Squares of differential operators for a quartic dispersion

(a) On the line, with p = −i d/dx, let H = p⁴ − px²p + 3x⁴ + (1/2)x². Enclose E₀, the infimum of ⟨H⟩.
(b) As in (a), with H = p⁴ − px²p + 3x⁴ + 2x².
(c) As in (a), with H = p⁴ − px²p + 3x⁴ + 6x².

Bounds are rounded outwards (lower ones down, upper ones up). Gaps and percentages come from the rounded numbers as printed.

(a) H is real, so take ψ real. Products are reduced by parts: ∫fψψ′ = −½∫f′ψ², ∫fψ′ψ″ = −½∫f′ψ′² and ∫fψψ″ = ∫(½f″ψ² − fψ′²).

The squares
  ‖ψ″ + (1/2)x²ψ + (3/5)ψ‖² = ⟨p⁴ − px²p − (6/5)p² + (1/4)x⁴ + (3/5)x² + 34/25⟩
  (11/4)‖x²ψ − (18/55)ψ‖² = ⟨(11/4)x⁴ − (9/5)x² + 81/275⟩
  (6/5)‖ψ′ + (7/6)xψ‖² = ⟨(6/5)p² + (49/30)x² − 7/5⟩
  (1/15)‖xψ‖² = ⟨(1/15)x²⟩
add up to ⟨H + 14/55⟩, so E₀ ≥ −14/55 > −0.26.

Mixing xψ′ into the squares does better:
  ‖ψ″ + (69/40)x²ψ + (31/20)xψ′ + (33/40)ψ‖² = ⟨p⁴ − (419/400)px²p − (16/5)p² + (4761/1600)x⁴ − (207/40)x² + 4563/1600⟩
  (39/1600)‖x²ψ + (14/13)xψ′ − (37/39)ψ‖² = ⟨(147/5200)px²p + (39/1600)x⁴ − (1/8)x² + 2923/62400⟩
  (1/52)‖xψ′ + (12/5)ψ‖² = ⟨(1/52)px²p + 21/325⟩
  (16/5)‖ψ′ + (43/32)xψ‖² = ⟨(16/5)p² + (1849/320)x² − 43/10⟩
  (7/320)‖xψ‖² = ⟨(7/320)x²⟩
These add up to ⟨H − 401/300⟩, so E₀ ≥ 401/300 > 1.33.

The state e^(−3x²/4) has ⟨p⁴⟩ = 27/16, ⟨px²p⟩ = 3/4, ⟨x⁴⟩ = 1/3 and ⟨x²⟩ = 1/3, so E₀ ≤ 27/16 − 3/4 + 1 + 1/6 = 101/48 < 2.11.

The state (1 + x²/2)e^(−x²) has ⟨p⁴⟩ = 105/83, ⟨px²p⟩ = 273/332, ⟨x⁴⟩ = 537/1328 and ⟨x²⟩ = 127/332, so E₀ ≤ 105/83 − 273/332 + 1611/1328 + 127/664 = 2453/1328 < 1.85.

So 1.33 ≤ E₀ ≤ 1.85, a gap of 24% of the height above the least value of H's Weyl symbol (2.20). Numerically (uncertified) E₀ ≈ 1.701. On the same scale the lower bounds −0.26 and 1.33 miss it by 89% and 17%, and the upper bounds 2.11 and 1.85 by 19% and 6.8%.

(b) The squares
  ‖ψ″ + (1/2)x²ψ + (3/5)ψ‖² = ⟨p⁴ − px²p − (6/5)p² + (1/4)x⁴ + (3/5)x² + 34/25⟩
  (11/4)‖x²ψ − (14/55)ψ‖² = ⟨(11/4)x⁴ − (7/5)x² + 49/275⟩
  (6/5)‖ψ′ + (3/2)xψ‖² = ⟨(6/5)p² + (27/10)x² − 9/5⟩
  (1/10)‖xψ‖² = ⟨(1/10)x²⟩
add up to ⟨H − 72/275⟩, so E₀ ≥ 72/275 > 0.26.

Mixing xψ′ into the squares does better:
  ‖ψ″ + (43/25)x²ψ + (39/25)xψ′ + (23/25)ψ‖² = ⟨p⁴ − (629/625)px²p − (17/5)p² + (1849/625)x⁴ − (3053/625)x² + 1782/625⟩
  (26/625)‖x²ψ − (1/13)xψ′ − (7/13)ψ‖² = ⟨(2/8125)px²p + (26/625)x⁴ − (22/625)x² + 84/8125⟩
  (2/325)‖xψ′ + (1/2)ψ‖² = ⟨(2/325)px²p − 1/650⟩
  (17/5)‖ψ′ + (121/85)xψ‖² = ⟨(17/5)p² + (14641/2125)x² − 121/25⟩
  (64/2125)‖xψ‖² = ⟨(64/2125)x²⟩
These add up to ⟨H − 99/50⟩, so E₀ ≥ 99/50 = 1.98.

The state e^(−3x²/4) has ⟨p⁴⟩ = 27/16, ⟨px²p⟩ = 3/4, ⟨x⁴⟩ = 1/3 and ⟨x²⟩ = 1/3, so E₀ ≤ 27/16 − 3/4 + 1 + 2/3 = 125/48 < 2.61.

The state (1 + x²/2)e^(−x²) has ⟨p⁴⟩ = 105/83, ⟨px²p⟩ = 273/332, ⟨x⁴⟩ = 537/1328 and ⟨x²⟩ = 127/332, so E₀ ≤ 105/83 − 273/332 + 1611/1328 + 127/166 = 3215/1328 < 2.43.

So 1.98 ≤ E₀ ≤ 2.43, a gap of 16% of the height above the least value of H's Weyl symbol (2.76). Numerically (uncertified) E₀ ≈ 2.259. On the same scale the lower bounds 0.26 and 1.98 miss it by 72% and 10%, and the upper bounds 2.61 and 2.43 by 13% and 6.2%.

(c) The squares
  ‖ψ″ + (1/2)x²ψ + (4/5)ψ‖² = ⟨p⁴ − px²p − (8/5)p² + (1/4)x⁴ + (4/5)x² + 41/25⟩
  (11/4)‖x²ψ − (12/55)ψ‖² = ⟨(11/4)x⁴ − (6/5)x² + 36/275⟩
  (8/5)‖ψ′ + 2xψ‖² = ⟨(8/5)p² + (32/5)x² − 16/5⟩
add up to ⟨H − 393/275⟩, so E₀ ≥ 393/275 > 1.42.

Mixing xψ′ into the squares does better:
  ‖ψ″ + (69/40)x²ψ + (31/20)xψ′ + (11/10)ψ‖² = ⟨p⁴ − (419/400)px²p − (15/4)p² + (4761/1600)x⁴ − (3381/800)x² + 591/200⟩
  (39/1600)‖x²ψ + (14/13)xψ′ − (12/13)ψ‖² = ⟨(147/5200)px²p + (39/1600)x⁴ − (99/800)x² + 9/200⟩
  (1/52)‖xψ′ + ψ‖² = ⟨(1/52)px²p⟩
  (15/4)‖ψ′ + (83/50)xψ‖² = ⟨(15/4)p² + (20667/2000)x² − 249/40⟩
  (33/2000)‖xψ‖² = ⟨(33/2000)x²⟩
These add up to ⟨H − 129/40⟩, so E₀ ≥ 129/40 > 3.22.

The state e^(−3x²/4) has ⟨p⁴⟩ = 27/16, ⟨px²p⟩ = 3/4, ⟨x⁴⟩ = 1/3 and ⟨x²⟩ = 1/3, so E₀ ≤ 27/16 − 3/4 + 1 + 2 = 63/16 < 3.94.

The state (1 − x²/4)e^(−x²/2) has ⟨p⁴⟩ = 131/68, ⟨px²p⟩ = 59/68, ⟨x⁴⟩ = 19/68 and ⟨x²⟩ = 31/102, so E₀ ≤ 131/68 − 59/68 + 57/68 + 31/17 = 253/68 < 3.73.

So 3.22 ≤ E₀ ≤ 3.73, a gap of 12% of the height above the least value of H's Weyl symbol (4.11). Numerically (uncertified) E₀ ≈ 3.612. On the same scale the lower bounds 1.42 and 3.22 miss it by 53% and 9.5%, and the upper bounds 3.94 and 3.73 by 8.0% and 2.9%.